6 to 70 fermions held together by an exponential well

N identical fermions move in the three-dimensional continuum at zero total momentum, with H = Σpᵢ²/2m + Σv(rᵢⱼ) over all pairs and v(r) = −4 exp(−r). Units are ħ = m = 1. They have two spin states. Bound the bottom E of the spectrum when these hold 3 + 3, 4 + 3, 8 + 8 or 35 + 35 particles.

Bounds are rounded outwards (lower ones down, upper ones up), with each boson energy in the summary rounded up. Gaps come from the printed numbers.

Pairs. At zero total momentum H is the sum over pairs of ap² + v with a = 2/N (Hall–Post), so an even pair is above that operator's lowest even level, and an odd pair above its lowest odd one (0 if there is none). Even pairs outnumber odd ones by at most Σ(column − row) over the Young diagram whose columns are the spin populations.
Stars. H is also half the sum, over each choice of a central particle, of the others moving independently around it in ap² + v with a = 1/(N − 1) (Lévy-Leblond). They must fill its levels by Pauli's rule. Let Fₙ be the sum of the lowest n states; labels such as 1p count the levels within a partial wave. A spin state with n particles then contributes [(N − n)Fₙ + nFₙ₋₁]/2.
Upper bounds come from determinants of oscillator orbitals, the lowest being exp(−r²/2s), filled in the order x, y, z, xx, xy, xz, yy, …. With Q quanta, their internal kinetic energy is (Q + (3/2)(N − 1))/2s, and their potential energy is a sum of Talmi integrals Iₖ, the means of v in the densities r²ᵏ exp(−r²/2s). As v is concave in r², any tangent α + λr² lies above it, and that solvable problem bounds E from the same side (envelope theory).

N = 3 + 3. At a = 1/3 the even and odd levels are at least −0.9923 and −0.2290. The diagram gives −3, so at least 9 of the 15 pairs are odd, and E ≥ 6 × (−0.9923) + 9 × (−0.2290) ≥ −8.02. At a = 1/5 the lowest states are at or above −1.3249 (1s) and −0.5430 (1p ×3), so E ≥ 3 F₃ + 3 F₂ = 3 × (−2.4109) + 3 × (−1.8679) ≥ −12.84. The determinant has Q = 4 and ⟨H⟩ = 5.75/s + 5I₀ + 8I₁ + 2I₂. At s = 0.628, I₀, I₁, … ≈ −1.287, −0.8515, −0.6102, so ⟨H⟩ ≈ 9.16 − 14.47 and E ≤ −5.31. The tangent at r = 1.68 has α ≈ −1.372 and λ ≈ 0.2219, so E ≤ 15α + 11.5√(12λ) ≤ −1.81.

N = 4 + 3. At a = 2/7 the even and odd levels are at least −1.094 and −0.318. The diagram gives −6, so on average at least 13.5 of the 21 pairs are odd, and E ≥ 7.5 × (−1.094) + 13.5 × (−0.318) ≥ −12.50. At a = 1/6 the lowest states are at or above −1.441 (1s) and −0.665 (1p ×3), so E ≥ 1.5 F₄ + 4 F₃ + 1.5 F₂ = 1.5 × (−3.436) + 4 × (−2.771) + 1.5 × (−2.106) ≥ −19.40. The determinant has Q = 5 and ⟨H⟩ = 7/s + 6I₀ + (25/2)I₁ + (5/2)I₂. At s = 0.525, I₀, I₁, … ≈ −1.405, −0.9623, −0.7093, so ⟨H⟩ ≈ 13.333 − 22.232 and E ≤ −8.89. The tangent at r = 1.53 has α ≈ −1.529 and λ ≈ 0.2831, so E ≤ 21α + 14√(14λ) ≤ −4.23.

N = 8 + 8. At a = 1/8 the even and odd levels are at least −1.620 and −0.861. The diagram gives −48, so at least 84 of the 120 pairs are odd, and E ≥ 36 × (−1.620) + 84 × (−0.861) ≥ −130.7. At a = 1/15 the lowest states are at or above −1.985 (1s), −1.288 (1p ×3), −0.951 (2s) and −0.783 (1d ×5), so E ≥ 8 F₈ + 8 F₇ = 8 × (−9.149) + 8 × (−8.366) ≥ −140.2. The determinant has Q = 22 and ⟨H⟩ = 22.25/s + (345/16)I₀ + (137/2)I₁ − (77/8)I₂ + (63/2)I₃ + (129/16)I₄. At s = 0.276, I₀, I₁, … ≈ −1.8350, −1.3924, −1.1152, −0.92150, −0.77763, so ⟨H⟩ ≈ 80.62 − 159.51 and E ≤ −78.8. The tangent at r = 1.24 has α ≈ −1.875 and λ ≈ 0.4667, so E ≤ 120α + 44.5√(32λ) ≤ −53.0.

N = 35 + 35. At a = 1/35 the even and odd levels are at least −2.413 and −1.823. The diagram gives −1155, so at least 1785 of the 2415 pairs are odd, and E ≥ 630 × (−2.413) + 1785 × (−1.823) ≥ −4775. At a = 1/69 the lowest states are at or above −2.700 (1s), −2.198 (1p ×3), −1.902 (2s), −1.798 (1d ×5), −1.574 (2p ×3), −1.464 (1f ×7), −1.357 (3s), −1.289 (2d ×5) and −1.179 (1g ×9), so E ≥ 35 F₃₅ + 35 F₃₄ = 35 × (−53.569) + 35 × (−52.390) ≥ −3709. The determinant has Q = 210 and ⟨H⟩ = 156.75/s + ⟨V⟩. At s = 0.0959, ⟨H⟩ ≈ 1635 − 4255 and E ≤ −2620. The tangent at r = 0.898 has α ≈ −2.361 and λ ≈ 0.9073, so E ≤ 2415α + 313.5√(140λ) ≤ −2168.

Summary. The first bound puts every pair in the even level. The gap is between the best lower bound and the upper one, relative to the size of the lower bound.
N | no Pauli rule | parity | stars | upper bound | gap
3 + 3 | −14.89 | −8.02 | −12.84 | −5.31 | 34% (parity)
4 + 3 | −22.98 | −12.50 | −19.40 | −8.89 | 29% (parity)
8 + 8 | −194.4 | −130.7 | −140.2 | −78.8 | 40% (parity)
35 + 35 | −5828 | −4775 | −3709 | −2620 | 29% (stars)
Subtracting the energy of a Gaussian state of as many bosons proves that antisymmetry costs at least −8.02 + 14.45 = 6.43 for N = 6, −12.50 + 22.40 = 9.90 for N = 7, −130.7 + 192.2 = 61.5 for N = 16 and −3709 + 5805 = 2096 for N = 70.